A one-dimensional mixture of five Bose gases with contact repulsion

Spinless particles fill an infinite line, with ħ = 1, total density 1 and pair potentials λc δ(x − x′). We bound the ground-state energy per particle, E, at λ = 0.05, 0.2, 1 and 10.

Species | Density | Mass | c with A | c with B | c with C | c with D | c with E
A (boson) | 0.2 | 1 | 5 | 4 | 4 | 1 | 5
B (boson) | 0.3 | 1 | 4 | 5 | 2 | 1 | 1
C (boson) | 0.1 | 1 | 4 | 2 | 4 | 2 | 1
D (boson) | 0.2 | 1 | 1 | 1 | 2 | 6 | 1
E (boson) | 0.2 | 1 | 5 | 1 | 1 | 1 | 6

Bounds on E and e(γ) are rounded outwards (lower ones down, upper ones up). Gaps come from the printed numbers.

A Lieb–Liniger gas of density n, inverse mass μ and coupling g has the energy density μn³e(γ)/2, with γ = g/(μn). Here e rises from γ at weak coupling to π²/3, and is enclosed from its integral equation, at the unrounded γ. The lowest state of any symmetry is bosonic, so this is a lower bound for any set of species that share μ and g. Split H into such pieces, where the μ's of those that hold a species add to at most its 1/mass, and the g's of those that hold a pair to at most its λc. The pieces' energies add to a lower bound.

λ | Piece | n | μ | g | γ | e(γ) ≥ | Energy
0.05 | ABCD | 0.8 | 0.24 | 0.05 | 0.260 | 0.2083 | 0.01280
0.05 | ABC | 0.6 | 0.2 | 0.05 | 0.417 | 0.3136 | 0.00677
0.05 | ABE | 0.7 | 0.21 | 0.05 | 0.340 | 0.2633 | 0.00948
0.05 | ACE | 0.5 | 0.18 | 0.05 | 0.556 | 0.3995 | 0.00449
0.05 | AB | 0.5 | 0.168 | 0.05 | 0.595 | 0.4230 | 0.00444
0.05 | CD | 0.3 | 0.21 | 0.05 | 0.794 | 0.5337 | 0.00151
0.05 | DE | 0.4 | 0.18 | 0.05 | 0.694 | 0.4796 | 0.00276
0.05 | B | 0.3 | 0.182 | 0.05 | 0.916 | 0.5971 | 0.00147
0.05 | D | 0.2 | 0.37 | 0.15 | 2.03 | 1.059 | 0.00157
0.05 | E | 0.2 | 0.43 | 0.15 | 1.74 | 0.9578 | 0.00165
So E ≥ 0.0469. Unused coupling: AC 0.05, AE 0.15.
0.2 | ABCDE | 1 | 0.32 | 0.2 | 0.625 | 0.4402 | 0.07043
0.2 | ABC | 0.6 | 0.22 | 0.2 | 1.52 | 0.8684 | 0.02063
0.2 | AB | 0.5 | 0.32 | 0.4 | 2.50 | 1.211 | 0.02422
0.2 | AE | 0.4 | 0.14 | 0.2 | 3.57 | 1.491 | 0.00668
0.2 | CD | 0.3 | 0.25 | 0.2 | 2.67 | 1.260 | 0.00425
0.2 | B | 0.3 | 0.14 | 0.2 | 4.76 | 1.728 | 0.00327
0.2 | C | 0.1 | 0.21 | 0.2 | 9.52 | 2.275 | 0.00024
0.2 | D | 0.2 | 0.43 | 0.8 | 9.30 | 2.258 | 0.00388
0.2 | E | 0.2 | 0.54 | 0.8 | 7.41 | 2.086 | 0.00451
So E ≥ 0.1381. Unused coupling: AC 0.4, AE 0.6.
1 | ABCDE | 1 | 0.53 | 1 | 1.89 | 1.010 | 0.2677
1 | ABC | 0.6 | 0.22 | 1 | 7.58 | 2.104 | 0.0500
1 | AB | 0.5 | 0.24 | 2 | 16.7 | 2.630 | 0.0395
1 | AE | 0.4 | 0.0084 | 0.34 | 101 | 3.163 | 0.0009
1 | CD | 0.3 | 0.248 | 1 | 13.4 | 2.506 | 0.0084
1 | A | 0.2 | 0.0016 | 0.66 | 2060 | 3.283 | 0.00002
1 | B | 0.3 | 0.01 | 1 | 333 | 3.250 | 0.0004
1 | C | 0.1 | 0.002 | 1 | 5000 | 3.287 | 3×10⁻⁶
1 | D | 0.2 | 0.222 | 4 | 90.1 | 3.148 | 0.0028
1 | E | 0.2 | 0.4616 | 4.66 | 50.5 | 3.044 | 0.0056
So E ≥ 0.375. Unused coupling: AC 2, AE 3.66.
10 | ABCDE | 1 | 1 | 10 | 10.0 | 2.310 | 1.1550
So E ≥ 1.155. Unused coupling: AA 40, AB 30, AC 30, AE 40, BB 40, BC 10, CC 30, CD 10, DD 50, EE 50.

From above, a group of species shares one Lieb–Liniger wavefunction, with μ averaged over its particles and g over its pairs. Groups that overlap are independent, and add the mean field λc n n′ for each two of their species. Separate domains divide the line; n is then the density inside one, and its energy is weighted by its share.

λ | Group | Domain (share) | n | μ | g | γ | e(γ) ≤ | Energy
0.05 | A | 1 (0.27) | 20/27 | 1 | 0.25 | 0.338 | 0.2617 | 0.01436
0.05 | B | 2 (0.73) | 30/73 | 1 | 0.25 | 0.608 | 0.4307 | 0.01091
0.05 | C | 2 (0.73) | 10/73 | 1 | 0.2 | 1.46 | 0.8459 | 0.00079
0.05 | D | 2 (0.73) | 20/73 | 1 | 0.3 | 1.10 | 0.6849 | 0.00514
0.05 | E | 2 (0.73) | 20/73 | 1 | 0.3 | 1.10 | 0.6849 | 0.00514
Mean field adds 0.01918, so E ≤ 0.0556.
0.2 | A | 1 (0.27) | 20/27 | 1 | 1 | 1.35 | 0.7996 | 0.04387
0.2 | B | 2 (0.73) | 30/73 | 1 | 1 | 2.43 | 1.192 | 0.03020
0.2 | C | 2 (0.73) | 10/73 | 1 | 0.8 | 5.84 | 1.897 | 0.00178
0.2 | D | 2 (0.73) | 20/73 | 1 | 1.2 | 4.38 | 1.660 | 0.01246
0.2 | E | 2 (0.73) | 20/73 | 1 | 1.2 | 4.38 | 1.660 | 0.01246
Mean field adds 0.07671, so E ≤ 0.1775.
1 | A | 1 (0.4) | 0.5 | 1 | 5 | 10.0 | 2.311 | 0.0578
1 | D | 1 (0.4) | 0.5 | 1 | 6 | 12.0 | 2.435 | 0.0609
1 | BC | 2 (0.6) | 2/3 | 1 | 61/16 | 5.72 | 1.880 | 0.1671
1 | E | 2 (0.6) | 1/3 | 1 | 6 | 18.0 | 2.672 | 0.0297
Mean field adds 0.2333, so E ≤ 0.549.
10 | A | 1 (0.21) | 20/21 | 1 | 50 | 52.5 | 3.054 | 0.2770
10 | BCDE | 2 (0.79) | 80/79 | 1 | 765/32 | 23.6 | 2.800 | 1.1485
So E ≤ 1.426.

Method | λ = 0.05 | λ = 0.2 | λ = 1 | λ = 10
E ≥, pieces of one species (0.04 s per λ) | 0.0179 | 0.0428 | 0.071 | 0.083
E ≥, pieces of up to two species (0.2 s) | 0.0375 | 0.1031 | 0.218 | 0.297
E ≥, pieces of up to three species (0.3 s) | 0.0460 | 0.1337 | 0.329 | 0.586
E ≥, pieces of up to four species (0.4 s) | 0.0469 | 0.1364 | 0.352 | 0.870
E ≥, pieces of up to five species (0.5 s) | 0.0469 | 0.1381 | 0.375 | 1.155
E ≤, all independent | 0.0600 | 0.2109 | 0.912 | 8.484
E ≤, one group | 0.0605 | 0.2041 | 0.656 | 1.438
E ≤, all apart | 0.1054 | 0.3324 | 0.905 | 1.527
E ≤, best grouping | 0.0556 | 0.1775 | 0.549 | 1.426
best gap/upper bound | 16% | 22% | 32% | 19%